Relaxation rate of a birth–death process with stimulated and spontaneous emission

A count n = 0, 1, 2, … rises by one at rate b(n) = 3(n + 1) (stimulated and spontaneous emission) and falls by one at rate d(n) = 0.05n(n − 1)(n − 2) + 0.2n(n + 4) (three-body loss + recombination with an excess partner). Bound the generator's gap Δ, with no cut-off on n.

Bounds are rounded outwards (lower ones down, upper ones up), and the constant B in Hardy's inequality is rounded up. Percentages come from the printed bounds.

For any observable f, the differences f(n+1) − f(n) decay under a tridiagonal matrix whose row n is −d(n), a(n) = b(n) + d(n+1), −b(n+1). Constants drop out, so its lowest level is Δ. A positive trial vector with successive ratios v(n) gives Chen's Barta-type bound Δ ≥ inf κ(n), κ = a(n) − d(n)/v(n−1) − b(n+1)v(n).
With v = 1, κ = 0.15n² + 0.25n − 2, and runs −2, −1.6, −0.9, 0.1, 1.4, 3, …. Its least value is at n = 0, and gives no bound.

From π(n+1)/π(n) = b(n)/d(n+1), the equilibrium π runs 0.0061, 0.018, 0.045, 0.091, 0.144, 0.179, 0.179, 0.146, 0.097, 0.054, 0.025, 0.010, 0.0035, …, with median 6. Hardy's inequality gives Δ ≥ 1/(4B), where B is the largest product of a tail's probability and the resistance Σ1/(πb) between it and the median. From the unrounded π, the largest on each side are 0.00606 × 68.3 for n ≤ 0 and 0.191 × 0.552 for n ≥ 8. So Δ ≥ 1/(4 × 0.414) ≥ 0.603.

To force κ ≥ x, take p(n) = b(n+1)v(n) from the pivots p(n) = a(n) − x − b(n)d(n)/p(n−1):
n | b | d | a | p at x = 1.94, rounded down | at 1.96, up
0 | 3 | 0 | 4 | 2.06 | 2.04
1 | 6 | 1 | 8.4 | 3.547 | 3.499
2 | 9 | 2.4 | 13.5 | 5.47 | 5.367
3 | 12 | 4.5 | 19.6 | 7.787 | 7.579
4 | 15 | 7.6 | 27 | 10.42 | 9.999
5 | 18 | 12 | 36 | 13.33 | 12.44
6 | 21 | 18 | 46.9 | 16.6 | 14.56
7 | 24 | 25.9 | 60 | 20.61 | 15.35
8 | 27 | 36 | 75.6 | 26.49 | 10.32
9 | 30 | 48.6 | 94 | 37.02 | −49.23
10 | 33 | 64 | 115.5 | – | –
As p(9) ≥ b(10), continue with v = 1. Then κ(10 + j) − 1.94 ≥ 0.15j² + 3.25j + 13.56 ≥ 0, so Δ ≥ 1.94. The pivot −49.23 shows that a finite block has a level at or below 1.96, so Δ ≤ 1.96.

The same two tests, with x optimized:
pivots kept | tail v | Δ ≥ | Δ ≤ | width over the best upper bound | seconds
2 | 1 | none | 2.91 | – | 0.04
4 | 1 | none | 2.27 | – | 0.04
6 | 1 | 1.27 | 2.07 | 41% | 0.03
9 | 1 | 1.931 | 1.966 | 1.8% | 0.03
11 | 1 | 1.9475 | 1.9512 | 0.19% | 0.04
13 | 1 | 1.94876 | 1.94903 | 0.014% | 0.04
15 | 1 | 1.94883 | 1.94885 | 0.0010% | 0.04

So 1.94883 ≤ Δ ≤ 1.94885, a width of 0.0010% of the upper bound. Hardy reaches 31% of that bound. The test function n has ⟨b⟩/Var n ≈ 19.91/4.717, about 2.17 times that bound (uncertified).